Ising tetrahedron of four spins with a mode that reaches one spin

With Pauli matrices X, Y, Z, and no cut-off on the quanta, whose energy is the unit,
H = h + a†a + gV(a + a†), g = 1.5,
h = X₁ + X₂ + X₃ + X₄ + Z₁Z₂ + Z₁Z₃ + Z₁Z₄ + Z₂Z₃ + Z₂Z₄ + Z₃Z₄,
V = Z₄.
Enclose the lowest energy E.

Bounds are rounded outwards (lower ones down, upper ones up). Gaps come from the printed numbers.

h has the lowest level −4.745. With |A|² = A†A, dropping |a + gV|² leaves h − 2.25V² ≥ −6.995, where
V² = 1.
The bound ignores the commutators
C = [h, V] = −2iY₄,
D = [V, C] = −4X₄,
C†C = 4.

Eigenstates have ⟨[H, Va]⟩ = ⟨(C − V)a − gV²⟩ = 0. Adding cg times this and its adjoint turns the square into |a + g(1 − c)V − gcC|², and leaves h − g²[(1 + c²)V² − c(1 − c)D + c²C†C]. Its lowest level, a lower bound on E for any c, is at least −6.771 at c = 0.03, −6.644 at 0.05, −6.404 at 0.1, −6.510 at 0.15 and −6.952 at 0.2 (near the best of eleven values tried, 10 ms in all). For c = 0.1 the operator is
h − 2.2725V² + 0.2025D − 0.0225C†C = −2.3625 + X₁ + X₂ + X₃ + 0.19X₄ + Z₁Z₂ + Z₁Z₃ + Z₁Z₄ + Z₂Z₃ + Z₂Z₄ + Z₃Z₄.

The adiabatic bound works with the coordinate q = (a + a†)/2 instead. The zero-point energy of an oscillator of frequency κ gives a†a ≥ (1 − κ²)q² − (1 − κ)/2, and what is left can be minimized at each q. The lowest level of h + 3qV is concave in q, so it lies above its chords, and its slope is at most 3 in size. At q = 0, ±0.25, …, ±1.75 it is at least −4.745, −5.037, −5.633, −6.315, −7.027, −7.752, −8.485, −9.223. With κ = 0.1 the worst piece is −4.087 − 2.932q + 0.99q² − 0.45, at q ≈ 1.481, so E ≥ −6.708. A finer and wider grid gives −6.708 at κ = 0.1, and a coherent state at q = 1.5 gives E ≤ −6.234.

Ritz gives −5.417 with 1 quantum, −5.767 with 2, −6.131 with 4 and −6.2565 with 8. From below, E ≥ x if every 16×16 pivot Fₙ = h + n − x − (n + 1)g²VFₙ₊₁⁻¹V is positive, where a completed square shows Fₙ ≥ n/2 for large n. With that and Ritz at 26 quanta, E is in [−6.2585930, −6.2585929] (70 ms). Relative to the shift from h's level (≈ 1.51) the gaps are 49% (square), 9.6% (commutator) and 30% (adiabatic).

uncertified means | h | D
lowest level at c = 0 | −4.74 | 3.61
at c = 0.1 | −4.71 | 3.29
Ritz state, with ⟨a†a⟩ ≈ 2.0 | −4.11 | 0.94

As g varies, with the lower bounds on the left:
g | square | commutator (c) | adiabatic (κ) | E | coherent state
0.375 | −4.886 | −4.833 (0.2) | −4.836 (0.82) | [−4.800, −4.799] | −4.744
0.75 | −5.308 | −5.100 (0.2) | −5.144 (0.45) | [−4.990, −4.989] | −4.786
1.125 | −6.011 | −5.560 (0.2) | −5.765 (0.2) | [−5.423, −5.422] | −5.317
1.5 | −6.995 | −6.404 (0.1) | −6.708 (0.1) | [−6.259, −6.258] | −6.234
2.25 | −9.808 | −9.044 (0.05) | −9.484 (0.05) | [−8.999, −8.998] | −8.994
3 | −13.745 | −12.967 (0.03) | −13.412 (0.05) | [−12.916, −12.915] | −12.914